Lowest level of a polyomino of 13 squares with repulsive and attractive walls

A B · ·
C D E F
G H I J
K L M ·

In the union of these 13 unit squares, a particle has the energy ∫|∇ψ|² + ∮αψ², so that ∂ψ/∂n + αψ = 0 on the boundary. Here α = −1.5 along the right of M; and α = 2 on every other wall. Bound the lowest eigenvalue λ, in the continuum, and decide its sign. How does λ respond to a change of one wall?

Bounds are rounded outwards (lower ones down, upper ones up). Gaps come from the printed numbers.

A constant ψ gives λ ≤ (2×15 − 1.5×1)/13 = 57/26. Along a straight run of squares, the energy per unit probability is at least the lowest level of an interval with the same length and end coefficients.

direction | runs | length | α at the ends | level ≥
along x | AB | 2 | 2, 2 | 1.159
along x | CDEF, GHIJ | 4 | 2, 2 | 0.399
along x | KLM | 3 | −1.5, 2 | −2.250
along y | ACGK, BDHL | 4 | 2, 2 | 0.399
along y | EIM | 3 | 2, 2 | 0.631
along y | FJ | 2 | 2, 2 | 1.159

No square's two runs are cheaper than K's, so slicing gives λ ≥ −1.851.

From above, try a piecewise bilinear ψ with these corner values:

 1  3  1  ·  ·
 4  9  7  5  2
 5 14 17 13  5
 5 13 18 17  1
 2  5  6 19  ·

Summed over A to M, ∫|∇ψ|² = (204 + 240 + 364 + 364 + 544 + 388 + 436 + 100 + 84 + 928 + 388 + 670 + 562)/6 = 2636/3 and ∫ψ² = (750 + 1020 + 2482 + 5146 + 4240 + 1594 + 3298 + 8698 + 9546 + 3364 + 1594 + 4300 + 8332)/36 = 13591/9. The integral of ψ² is 973/3 where α = −1.5 and 1445/3 where α = 2. So λ ≤ 24399/27182 ≤ 0.8977.

Hersch's method gives each shared edge its own number p, and adds p∫ψ² over that edge to the energy on one side and −p∫ψ² on the other, which changes nothing in total. Each square then separates into intervals with these Robin coefficients at their ends (α at walls), and λ is at least the lowest square's level. The table gives each interval's two coefficients and its ground state, with rounded constants and coordinates measured within the square, and adds up the exact levels, each rounded down.

square | x ends: ground state | y ends: ground state | level ≥
A | (2, −0.4): sin(0.718x + 0.34) | (−0.8, 2): sinh(0.536(1−y) + 0.27) | 0.515 − 0.288 = 0.227
B | (0.4, 2): sin(1.30(1−x) + 0.57) | (−1.3, 2): sinh(1.25(1−y) + 0.73) | 1.678 − 1.568 = 0.110
C | (2, −0.7): sinh(0.264x + 0.13) | (−0.3, 0.8): sin(0.472(1−y) + 0.53) | −0.070 + 0.222 = 0.152
D | (0.7, 0): cos(0.751(1−x)) | (−0.8, 1.3): sinh(0.682(1−y) + 0.58) | 0.563 − 0.465 = 0.098
E | (0, 0.3): cos(0.522x) | (−0.7, 2): sinh(0.264(1−y) + 0.13) | 0.272 − 0.070 = 0.202
F | (−0.3, 2): sin(0.831(1−x) + 0.39) | (−0.9, 2): sinh(0.719(1−y) + 0.38) | 0.689 − 0.517 = 0.172
G | (2, −0.8): sinh(0.536x + 0.27) | (0.2, 0.3): cos(0.691y − 0.28) | −0.288 + 0.477 = 0.189
H | (0.8, −0.8): exp(0.8x) | (0.1, 0.8): cos(0.863y − 0.12) | −0.640 + 0.744 = 0.104
I | (0.8, 1.4): cos(1.34x − 0.54) | (−1.2, 0.7): cosh(1.26(1−y) + 0.63) | 1.804 − 1.580 = 0.224
J | (−1.4, 2): sinh(1.37(1−x) + 0.83) | (2, 0.9): cos(1.48y − 0.93) | −1.867 + 2.190 = 0.323
K | (2, −1): sinh(0.871x + 0.47) | (2, −0.2): sin(0.925y + 0.43) | −0.759 + 0.855 = 0.096
L | (1, −0.9): sinh(0.881x + 1.4) | (2, −0.1): sin(1.01y + 0.47) | −0.776 + 1.011 = 0.235
M | (0.9, −1.5): cosh(1.54x + 0.67) | (2, 1.2): cos(1.56y − 0.91) | −2.362 + 2.441 = 0.079

Hence λ ≥ 0.079, set by M. Subdividing tightens this. Each row below uses the optimal p on its grid for the lower bound, and Rayleigh–Ritz with piecewise biquadratic functions for the upper one. The best trial state's kinetic energy is 1.77. Graded parts grow as 1:3:5:… from both ends.

parts per side | numbers p | functions | lower | upper | gap/kinetic energy | time
1 | 18 | 69 | 0.130 | 0.489 | 20% | 7 ms
2 equal | 88 | 241 | 0.263 | 0.432 | 9.5% | 20 ms
4 graded | 384 | 897 | 0.355 | 0.402 | 2.7% | 40 ms
8 graded | 1600 | 3457 | 0.383 | 0.397 | 0.79% | 0.1 s
16 graded | 6528 | 13569 | 0.3920 | 0.3953 | 0.19% | 0.7 s

The attraction is too weak to pull λ below zero, which the printed certificate is the first to prove.

With a single wall changed, the same two methods give these enclosures of λ, for seven of the eight walls.

wall | α | lower | upper
right of M | −1.5 → 0 | 0.9813 | 0.9817
top of AB | 2 → 0 | 0.3829 | 0.3884
bottom of J | 2 → 0 | 0.2406 | 0.2439
top of EF | 2 → 0 | 0.3294 | 0.3345
right of B | 2 → 0 | 0.3819 | 0.3874
bottom of KLM | 2 → 0 | −0.9876 | −0.9829
left of ACGK | 2 → 0 | 0.3080 | 0.3124